Bound states of a network with six attractive vertices and two leads

The wires are BC, CE of length 1; AB, AD, CF, DG, EF, EG, GH, GI, HI of length 2. Half-infinite leads start at C and F. A continuous ψ has the energy ∫ψ′² + Σαψ(vertex)², with α = −1 at B, C, D, F, H and I; α = 0 at G; α = 2 at A and E. Count the levels λ = −κ² below the continuum, and bound them.

Bounds on λ and κ are rounded outwards (lower ones down, upper ones up), and for the supersolution κ coth κℓ is rounded down and κ/sinh κℓ up. Percentages and factors come from the printed bounds, and are rounded up.

For given vertex values, named after the vertices, the least energy is approached with ψ linear on the wires and nearly constant on the leads:

3A² + B²/2 + 3C²/2 + 4E² + 2G² − AB − AD − 2BC − 2CE − CF − DG − EF − EG − GH − GI − HI
= 3(A − B/6 − D/6)² + (5/12)(B − 12C/5 − D/5)² − (1/10)(D + 2C + 5G)² − (1/2)(C + 2E + F − 2G)² + 6(E + F/12 − 5G/12)² + (11/24)(F − 19G/11)² + (45/11)(G − 11H/90 − 11I/90)² − (11/180)(H + 101I/11)² + (56/11)I².

With three negative squares, there are exactly three negative levels.

Cutting every wire at its midpoint lowers all levels, and forcing ψ = 0 at a vertex's neighbours raises the lowest. Either way, each attractive vertex is left at the centre of a star, whose κ solves one equation.

vertex | cut star | pinned star
B | κ[tanh(κ/2) + tanh(κ)] = 1, κ ≤ 0.888 | unbound: Σ1/ℓ = 3/2 ≥ 1
C | κ[1 + 2 tanh(κ/2) + tanh(κ)] = 1, κ ≤ 0.509 | unbound: Σ1/ℓ = 5/2 ≥ 1
D, H, I | κ[2 tanh(κ)] = 1, κ ≤ 0.772 | unbound: Σ1/ℓ = 1 ≥ 1
F | κ[1 + 2 tanh(κ)] = 1, κ ≤ 0.514 | unbound: Σ1/ℓ = 1 ≥ 1

So λ₁ ≥ −0.789. No pinned star binds, though the network does.

For given vertex values, the least energy plus κ²∫ψ² is a quadratic form. Its matrix Q has the diagonal α + κ×(leads) + Σκ coth κℓ and the off-diagonals −κ/sinh κℓ. At κ = 0.65, (κ coth κℓ, κ/sinh κℓ) is (1.137, 0.933) for ℓ = 1; (0.754, 0.383) for ℓ = 2. Rounded down and applied to (1, 3, 2, 6, 1, 1, 6, 20, 20), Q gives

A: 3.508×1 − 0.383×(3 + 6) = 0.061
B: 0.891×3 − 0.383×1 − 0.933×2 = 0.424
C: 2.678×2 − 0.933×(3 + 1) − 0.383×1 = 1.241
D: 0.508×6 − 0.383×(1 + 6) = 0.367
E: 4.645×1 − 0.933×2 − 0.383×(1 + 6) = 0.098
F: 1.158×1 − 0.383×(2 + 1) = 0.009
G: 3.016×6 − 0.383×(6 + 1 + 20 + 20) = 0.095
H: 0.508×20 − 0.383×(6 + 20) = 0.202
I: 0.508×20 − 0.383×(6 + 20) = 0.202

Such a positive vector with no negative row (a supersolution) makes Q positive semidefinite, so λ₁ ≥ −0.4225. In general Q has one negative pivot for each level below −κ². Take the pivots from A to I.

At κ = 0.643 they are 3.50, 0.841, 1.62, 0.453, 4.09, 0.960, 2.62, 0.442, 0.0021, and at 0.642 the negative one is I's −0.0020, so −0.4135 ≤ λ₁ ≤ −0.4121.
At κ = 0.449 they are 3.26, 0.635, 0.736, 0.180, 2.97, 0.056, −1.43, 0.390, 0.152, and at 0.448 the negative ones are G's −2.1 and I's −0.0079, so −0.20161 ≤ λ₂ ≤ −0.20070.
At κ = 0.305 they are 3.12, 0.520, 0.064, −0.239, 6.71, 0.926, −1.26, 0.297, 0.0037, and at 0.304 the negative ones are D's −0.26, G's −1.3 and I's −0.033, so −0.09303 ≤ λ₃ ≤ −0.09241.

Against those upper bounds, κ² of the deepest cut stars overstates the binding energies by at most 92%, a factor of 3.0 and a factor of 6.5, and the supersolution, with κ set just above the numerical ground state's, overstates the first by at most 2.6%.

With R the inverse of the zero-energy form's matrix, changing one α by −1/Rᵥᵥ makes that form singular, and a level passes through zero.

vertex | α | Rᵥᵥ | the count becomes
A | 2 | 11/56 | 4 for α < −34/11 ≈ −3.09
B | −1 | 179/56 | 4 for α < −235/179 ≈ −1.31
C | −1 | 11/56 | 4 for α < −67/11 ≈ −6.09
D | −1 | −43/8 | 2 for α ≥ −35/43 ≈ −0.814
E | 2 | 11/56 | 4 for α < −34/11 ≈ −3.09
F | −1 | 155/56 | 4 for α < −211/155 ≈ −1.36
G | 0 | 11/56 | 4 for α < −56/11 ≈ −5.09
H | −1 | 11/56 | 4 for α < −67/11 ≈ −6.09
I | −1 | 11/56 | 4 for α < −67/11 ≈ −6.09